A lower bound from overlapping impurity models for an 11-site piece of the triangular lattice in the Hubbard model

The sites, with one orbital each, lie on a triangular grid:

 1   2
   3   4   5   6
         7   8   9
              10  11

The 18 nearest-neighbour bonds are 1–2–3–4–5–6, 7–8–9–10–11, 1–3, 2–4, 4–7, 5–7, 5–8, 6–8, 6–9, 8–10 and 9–11. The Hamiltonian is H = −Σ tᵢⱼhᵢⱼ + U Σ nᵢ↑nᵢ↓, where hᵢⱼ = Σσ (c†ᵢσ cⱼσ + h.c.) hops along a bond. The hopping tᵢⱼ is 1.5 on 2–3, and 1 on the other bonds, with U = 1.

We bound E₀, the lowest energy of this finite lattice model with 11 electrons, by writing H as small impurity models plus free electrons.

Bounds are rounded outwards (lower ones down, upper ones up). Gaps and their percentages come from the printed numbers.

The one-electron levels are −3.607, −2.904, −1.785, −0.490, 0.235, 0.664, 1, 1.466, 1.500, 1.799 and 2.122, so 11 free electrons leave an open shell, with one in the orbital at 0.664. The best determinant found gives −13.656 and a Lanczos vector of spin 1/2 over 213,444 determinants gives E₀ ≤ −13.793. The difference, 0.137, serves as the correlation energy.

Let P be the spin-summed density matrix of free electrons at a temperature τ. For τ = 0.7, the best of seven tried for single sites, the chemical potential is 0.38 and the occupations, each rounded from its full value, are 1.99, 1.98, 1.91, 1.55, 1.10, 0.80, 0.58, 0.35, 0.34, 0.23 and 0.15. In P, site i is tied to just one other orbital, its bath fᵢ ∝ Σ Pᵢⱼcⱼ over j ≠ i. Since n↑n↓ = 0.5(n − 1)² + 0.5(n − 1), we take from H, for each site, the two-orbital piece 0.5(nᵢ − 1)² − vΣσ(c†ᵢσfᵢσ + h.c.) + a(nᵢ − 1) + b(Σσ f†ᵢσfᵢσ − 1), with fᵢ normalized. What remains has no interaction, and the lowest energies of all the parts add up to a lower bound, although the fᵢ overlap. A piece's lowest energy is taken over all electron numbers. Below, fᵢ is row i of 100P, rounded and without its smallest entries, for the first of the equivalent sites; v, a and b are tuned; and the slack is the piece's mean in the symmetry-averaged trial state less its bound.

sites | fᵢ ∝ | v | a | b | energy ≥ | slack
1 | 37c₂ + 37c₃ − 14c₄ − 4c₅ − 4c₇ + 4c₈ | 0.26 | −0.44 | −0.19 | −0.3535 | 0.057
2, 3 | 58c₃ + 37c₁ + 34c₄ − 7c₇ − 6c₅ − 3c₈ | 0.5 | −0.2 | −0.61 | −0.8311 | 0.023
4 | 39c₇ + 36c₅ + 34c₂ + 34c₃ − 14c₁ − 8c₆ − 8c₈ − 5c₉ + 5c₁₁ | 0.49 | −0.46 | −0.47 | −0.7674 | 0.047
5 | 38c₆ + 37c₇ + 36c₄ + 30c₈ − 9c₉ − 9c₁₀ − 6c₂ − 6c₃ − 5c₁₁ − 4c₁ | 0.35 | −0.19 | −0.36 | −0.5095 | 0.073
6 | 38c₅ + 38c₉ + 33c₈ − 15c₇ − 15c₁₀ − 10c₁₁ − 8c₄ | 0.53 | −0.67 | −0.44 | −0.8543 | 0.016
7 | 39c₄ + 37c₅ + 35c₈ − 15c₆ − 10c₉ − 7c₂ − 7c₃ − 4c₁ | 0.36 | −0.32 | −0.32 | −0.5122 | 0.059
8 | 35c₇ + 35c₁₀ + 33c₆ + 30c₅ + 30c₉ − 11c₁₁ − 8c₄ + 4c₁ − 3c₂ − 3c₃ | 0.53 | −0.46 | −0.52 | −0.8402 | 0.042
9 | 40c₁₁ + 38c₆ + 36c₁₀ + 30c₈ − 10c₇ − 9c₅ − 5c₄ | 0.37 | −0.17 | −0.39 | −0.5472 | 0.055
10 | 43c₁₁ + 36c₉ + 35c₈ − 15c₆ − 9c₅ | 0.37 | −0.31 | −0.34 | −0.5314 | 0.059
11 | 43c₁₀ + 40c₉ − 11c₈ − 10c₆ + 5c₄ − 5c₅ | 0.27 | −0.43 | −0.2 | −0.3669 | 0.056

The 11 pieces add up to at least −6.9448. H's one-body matrix less theirs has eigenvalues e = −1.224, −0.465, 0.068, 0.773, 0.849, 0.855, 0.945, 1.293, 1.420, 1.735 and 2.051, and the remainder is Σ e(n − 1) over those orbitals. With 11 electrons Σ e(n − 1) is at least −7.444, so E₀ ≥ −7.444 − 6.9448 = −14.3888. The 11 pieces' slacks add up to 0.510, which is 86% of the 0.5958 between this and the upper bound.

With P unrounded, τ sets how far the baths reach. A piece can also be a bond with its baths (orthogonalized to it and each other), any one-body terms and tuned shares of U. Each bound is found and verified in about 0.3 s for sites and 2.5 s for bonds, and gaps are shares of the correlation energy.

τ | neighbours' share of Σ Pᵢⱼ², i ≠ j | E₀ ≥ from 11 sites | gap | E₀ ≥ from 18 bonds | gap
0.1 | 77% | −14.363 | 416% | −14.073 | 204%
0.2 | 81% | −14.362 | 415% | −14.095 | 220%
0.3 | 84% | −14.376 | 426% | −14.120 | 239%
0.5 | 90% | −14.358 | 412% | −14.122 | 240%
0.7 | 94% | −14.354 | 409% | −14.127 | 244%
1 | 97% | −14.361 | 415% | −14.138 | 252%
2 | 99.7% | −14.393 | 438% | −14.158 | 266%

Without baths, the bounds and gaps are −15.857 (1507%) for sites, −15.516 (1258%) for bonds, −14.762 (707%) for triples and −14.327 (390%) for connected sets of four. At best, −14.073 ≤ E₀ ≤ −13.793. At other U, the best of those temperatures give:

U | best determinant | E₀ ≤ | τ | E₀ ≥ from sites | gap | τ | E₀ ≥ from bonds | gap
0.5 | −15.0380 | −15.0724 | 0.1 | −15.3314 | 753% | 0.1 | −15.1887 | 338%
2 | −10.960 | −11.497 | 1 | −12.568 | 199% | 0.7 | −12.133 | 118%
4 | −6.631 | −7.947 | 1 | −10.055 | 160% | 1 | −9.166 | 93%
8 | −3.485 | −4.595 | 2 | −7.176 | 233% | 2 | −5.732 | 102%